The Neumann gap of a polyomino of 26 squares

· · · · · A · · ·
· · · · B C · · ·
· · · · D E · · ·
F G H I J K L M ·
N · O P Q R S T U
· · · V · W X · ·
· · · · · Y Z · ·

With ∂ψ/∂n = 0 on the boundary of these 26 unit squares, the continuum −∇² has λ₁ = 0. Bound λ₂. Where is its eigenfunction steepest?

Bounds are rounded outwards (lower ones down, upper ones up). Widths come from the printed bounds.

Let m be the mean of ψ on a square. Over adjacent pairs, Σ(m − m′)² ≤ ∫|∇ψ|², and the variance within the squares is at most ∫|∇ψ|²/π². Adding the variances between and within them gives 1/λ₂ ≤ 1/a + 1/π², where a is the gap of the squares' graph Laplacian.

Dropping BD, DJ, OP, PQ, QR, RS, ST, WX and YZ leaves a tree. Join every pair of squares by its path. By Cauchy–Schwarz, 26/a is at most the largest total length of the paths through one link.

link | smaller side | sizes | each side's summed distances to it | total length
JK | FGHIJNOPQV | 10, 16 | 24, 36 | 10×16 + 16×24 + 10×36 = 904
IJ | FGHINOPV | 8, 18 | 15, 53 | 8×18 + 18×15 + 8×53 = 838
KL | LMSTUXZ | 7, 19 | 12, 51 | 7×19 + 19×12 + 7×51 = 718
HI | FGHNO | 5, 21 | 7, 74 | 5×21 + 21×7 + 5×74 = 622
EK | ABCDE | 5, 21 | 6, 59 | 5×21 + 21×6 + 5×59 = 526
GH | FGN | 3, 23 | 3, 96 | 3×23 + 23×3 + 3×96 = 426
LM | MTU | 3, 23 | 3, 76 | 3×23 + 23×3 + 3×76 = 366
LS | SXZ | 3, 23 | 3, 76 | 3×23 + 23×3 + 3×76 = 366
CE | ABC | 3, 23 | 2, 81 | 3×23 + 23×2 + 3×81 = 358
KR | RWY | 3, 23 | 3, 64 | 3×23 + 23×3 + 3×64 = 330
FG | FN | 2, 24 | 1, 119 | 2×24 + 24×1 + 2×119 = 310
MT | TU | 2, 24 | 1, 99 | 2×24 + 24×1 + 2×99 = 270
SX | XZ | 2, 24 | 1, 99 | 2×24 + 24×1 + 2×99 = 270
RW | WY | 2, 24 | 1, 87 | 2×24 + 24×1 + 2×87 = 246
IP | PV | 2, 24 | 1, 83 | 2×24 + 24×1 + 2×83 = 238
FN | N | 1, 25 | 0, 143 | 25 + 143 = 168
TU | U | 1, 25 | 0, 123 | 25 + 123 = 148
XZ | Z | 1, 25 | 0, 123 | 25 + 123 = 148
WY | Y | 1, 25 | 0, 111 | 25 + 111 = 136
PV | V | 1, 25 | 0, 107 | 25 + 107 = 132
AC | A | 1, 25 | 0, 105 | 25 + 105 = 130
BC | B | 1, 25 | 0, 105 | 25 + 105 = 130
HO | O | 1, 25 | 0, 101 | 25 + 101 = 126
DE | D | 1, 25 | 0, 85 | 25 + 85 = 110
JQ | Q | 1, 25 | 0, 75 | 25 + 75 = 100

So a ≥ 13/452 and λ₂ ≥ 0.0286. The full Laplacian has the diagonal (1, 2, 3, 3, 3, 2, 2, 3, 3, 4, 4, 3, 2, 1, 2, 4, 3, 4, 4, 3, 1, 1, 3, 3, 2, 2). With 0.105 taken off it, the pivots are 0.895, 1.90, 1.25, 2.14, 1.15, 1.90, 1.37, 2.16, 2.43, 2.64, 2.08, 2.42, 1.48, 0.079, 0.704, 0.113, −26.4, 4.33, 3.22, 1.76, 0.327, 1.04, 2.51, 1.61, 1.35, 0.0063. Only Q's is negative, so a > 0.105 and λ₂ ≥ 0.103. From above, try a bilinear ψ with these corner values:

 ·  ·  ·  ·  · −3 −3  ·  ·  ·
 ·  ·  ·  · −3 −3 −3  ·  ·  ·
 ·  ·  ·  · −2 −3 −3  ·  ·  ·
20 17 13  7  1 −2 −4 −7 −8  ·
20 19 11  7  2 −2 −5 −7 −8 −9
21 21  8  6  3 −3 −6 −7 −9 −9
 ·  ·  ·  5  5 −7 −7 −7  ·  ·
 ·  ·  ·  ·  · −8 −8 −8  ·  ·

Summed from A to Z, ∫|∇ψ|² = (0 + 4 + 0 + 52 + 10 + 34 + 232 + 160 + 184 + 76 + 40 + 40 + 6 + 16 + 82 + 100 + 154 + 60 + 16 + 16 + 4 + 24 + 60 + 4 + 6 + 6)/6 = 231, ∫ψ² = (324 + 274 + 324 + 106 + 328 + 13012 + 8212 + 3328 + 742 + 40 + 400 + 1210 + 2028 + 14770 + 2344 + 778 + 76 + 606 + 1414 + 2170 + 2758 + 822 + 1218 + 1642 + 2028 + 2028)/36 = 3499/2 and ∫ψ = 1. Without its mean, ψ gives λ₂ ≤ 0.133. On triangles of diameter h, Crouzeix–Raviart elements with Liu's correction, and conforming linear ones, give these lower and upper bounds:

h | edges | lower | upper | width/upper | time
1 | 174 | 0.110 | 0.132 | 17% | 10 ms
1/2 | 660 | 0.1162 | 0.1249 | 7.0% | 30 ms
1/4 | 2568 | 0.1187 | 0.1222 | 2.9% | 50 ms
1/8 | 10128 | 0.1197 | 0.1211 | 1.2% | 0.4 s (also bounding λ₃ to λ₆)

As the last mesh also gives λ₃ ≥ 0.228, the level is simple. An accurate trial state spends these percentages of its kinetic energy in each square, uncertified:

 ·  ·  ·  ·  · <1  ·  ·  ·
 ·  ·  ·  · <1 <1  ·  ·  ·
 ·  ·  ·  ·  2  1  ·  ·  ·
 3 16 14 12  8  3  2  1  ·
 1  ·  5  7 11  6  2  1 <1
 ·  ·  ·  1  ·  3  1  ·  ·
 ·  ·  ·  ·  · <1 <1  ·  ·

G, H and I take 42% of it, on 12% of the area.